One proton and five neutrons in the 0f7/2 shell with a delta force: bounds on the lowest I = 9, T = 2 level

One proton and five neutrons occupy one j = 7/2 orbit, a finite basis of 16 states, as in the simplest model of ⁴⁶Sc on a ⁴⁰Ca core. In MeV,
H = −2 n₀ − 1.05 n₁ − 0.48 n₂ − 0.49 n₃ − 0.23 n₄ − 0.47 n₅ − 0.12 n₆ − 0.82 n₇,
where n_J counts the pairs of angular momentum J = 0, …, 7 (isospin 1 for even J, 0 for odd). The pair energies are those of an attractive contact force, scaled and rounded. Bound E, the lowest of the two levels with total spin I = 9 and isospin T = 2.

Bounds are rounded outwards (lower ones down, upper ones up), and the certificate's collected terms down. Gaps and percentages come from the printed numbers.

⟨H⟩ depends only on the mean n_J ≥ 0, so minimizing it under any conditions that every state obeys bounds E from below. There are 6·5/2 = 15 pairs, so E ≥ 15·(−2) = −30. Written as a sum over pairs, T² fixes Y = n₀ + n₂ + n₄ + n₆ at T(T + 1)/2 + 3·6·4/8 = 12. Likewise I² fixes X = 2 n₁ + 6 n₂ + 12 n₃ + 20 n₄ + 30 n₅ + 42 n₆ + 56 n₇ at I(I + 1) + 6·4·j(j + 1) = 90 + 378 = 468. These sum rules give −13.04, at n₀ = 34/7, n₆ = 50/7 and n₇ = 3.

The square of the rank-k multipole operator (k = 2, …, 7) can't be negative. Recoupled into pairs, it is G_k = 6 + 2 Σ R_k(J) n_J ≥ 0, with R_k(J) = −8(−1)^J{7/2 7/2 J; 7/2 7/2 k} (a 6j symbol). The isovector one (k ≥ 1) is G′_k = 18 + 2 (Σ_(J even) − 3 Σ_(J odd)) R_k(J) n_J ≥ 0. The SO(5) quasi-spin Casimir gives n₀ = [(6 − v)(16 − v)/4 + t(t + 1) − 6]/8 at seniority v and reduced isospin t. State counting allows (v, t) = (4, 1), so n₀ = 1/4.

Of these 15 inequalities the minimum violates six. Each step imposes the violated one that raises the bound most. Only the closest runners-up are named, and bounds come from the unrounded minima.
1. Imposing n₀ ≤ 1/4 gives E ≥ −6.31, at n₀ = 1/4, n₂ = 43/8, n₆ = 51/8 and n₇ = 3. In its place, G₃ (which was −9.8) would give −9.48, G₅ (which was −5.4) would give −10.63 and G₇ (which was −3.7) would give −11.05.
2. G₄ = 6 + (1386 n₀ + 506 n₁ − 462 n₂ − 606 n₃ + 154 n₄ + 618 n₅ − 462 n₆ + 98 n₇)/693 is −10/11 there. Imposing G₄ ≥ 0 gives E ≥ −6.20, at n₀ = 1/4, n₂ = 19/4, n₄ = 45/44, n₆ = 263/44 and n₇ = 3. In its place, G₃ (which was −0.31) would give −6.28 and G′₁ (which was −0.95) would give −6.29.
3. G′₁ = 18 − (126 n₀ − 354 n₁ + 102 n₂ − 234 n₃ + 46 n₄ − 18 n₅ − 42 n₆ + 294 n₇)/63 is −20/21 there. Imposing G′₁ ≥ 0 gives E ≥ −6.18, at n₀ = 1/4, n₁ = 5/72, n₂ ≈ 4.67, n₄ ≈ 0.977, n₆ ≈ 6.10 and n₇ = 211/72.
Now all 15 hold. For a certificate, subtract the conditions with rounded multipliers, collect terms, and give all 15 pairs the lowest coefficient:
H ≥ H − 1.79 (1/4 − n₀) − 0.1237 G₄ − 0.01729 G′₁ − 0.8324 (Y − 12) − 0.008902 (X − 468)
≥ 12.6540 − 1.2553 n₀ − 1.2553 n₁ − 1.2554 n₂ − 0.5529 n₃ − 1.2554 n₄ − 0.8524 n₅ − 1.2554 n₆ − 1.2554 n₇
≥ 12.6540 − 15·1.2554 ≥ −6.18.
Leaving out one group at a time, the linear program falls to −8.36 without seniority, to −6.25 without the even-rank G_k and to −6.20 without the G′_k, and can spare the odd-rank G_k.

Trial states in this sector bound E from above. The best I = 9, T = 2 vector in 4 determinants (6 ms), with n_J ≈ 0.25, 0.29, 2.28, 0.25, 3.08, 0.66, 6.39, 1.80, gives E ≤ −5.28. (A state of greatest G₂ does as well, to two decimals.) The best vector's excess of 0.90 MeV over −6.18 comes from the certificate's terms (multiplier times value in the unrounded state), led by 0.1237·2.24 for G₄ (31%), 0.403·0.665 for n₅ (30%), 0.01729·10.1 for G′₁ (19%) and 0.7025·0.247 for n₃ (19%). The other 1% is rounding.

For O of the form a†a†a† (T1) or a†a†a (T2), the three-body terms of O†O + OO† ≥ 0 cancel, which leaves 37 matrix conditions on the n_J, of size ≤ 8. Step 3 violates eleven, above all T2 at rank 1/2 and isospin 1/2. That one implies −39 n₀ + 24 n₁ − 4 n₂ + 21 n₃ + 127 n₄ + 55 n₅ − 67 n₆ + 39 n₇ ≥ 0, where step 3 has −197, and this cut alone gives −6.04. With all 37, a minimum (uncertified) has n_J ≈ 0.25, 0.41, 2.89, 0.00, 2.75, 0.27, 6.11, 2.33.
conditions | E ≥ | gap | time
sum rules | −13.04 | 413% | <1 ms
linear program | −6.18 | 48% | 1 ms
+ T1 | −6.04 | 40% | 20 ms
+ T2 | −5.72 | 23% | 50 ms
Gaps to the upper bound are shares of the 1.88 MeV spread of the pair energies. So −5.72 ≤ E ≤ −5.28 MeV, with the lower bound from the T2 row, whose own certificate isn't printed.

Adding ⟨H⟩ ≤ −5.28 and extremizing each n_J encloses its mean in the true lowest state.
J | linear program | + T1, T2
0 | 0.25 to 0.25 | 0.25 to 0.25
1 | 0.00 to 1.65 | 0.00 to 0.75
2 | 0.25 to 4.73 | 1.43 to 3.15
3 | 0.00 to 1.02 | 0.00 to 0.75
4 | 0.62 to 6.70 | 2.46 to 5.01
5 | 0.00 to 1.43 | 0.00 to 1.17
6 | 3.87 to 7.46 | 5.23 to 6.75
7 | 1.24 to 2.94 | 1.61 to 2.42
An average state of this isospin has n₇ = 1.25, so the lowest one has at least 1.2 times as many J = 7 pairs.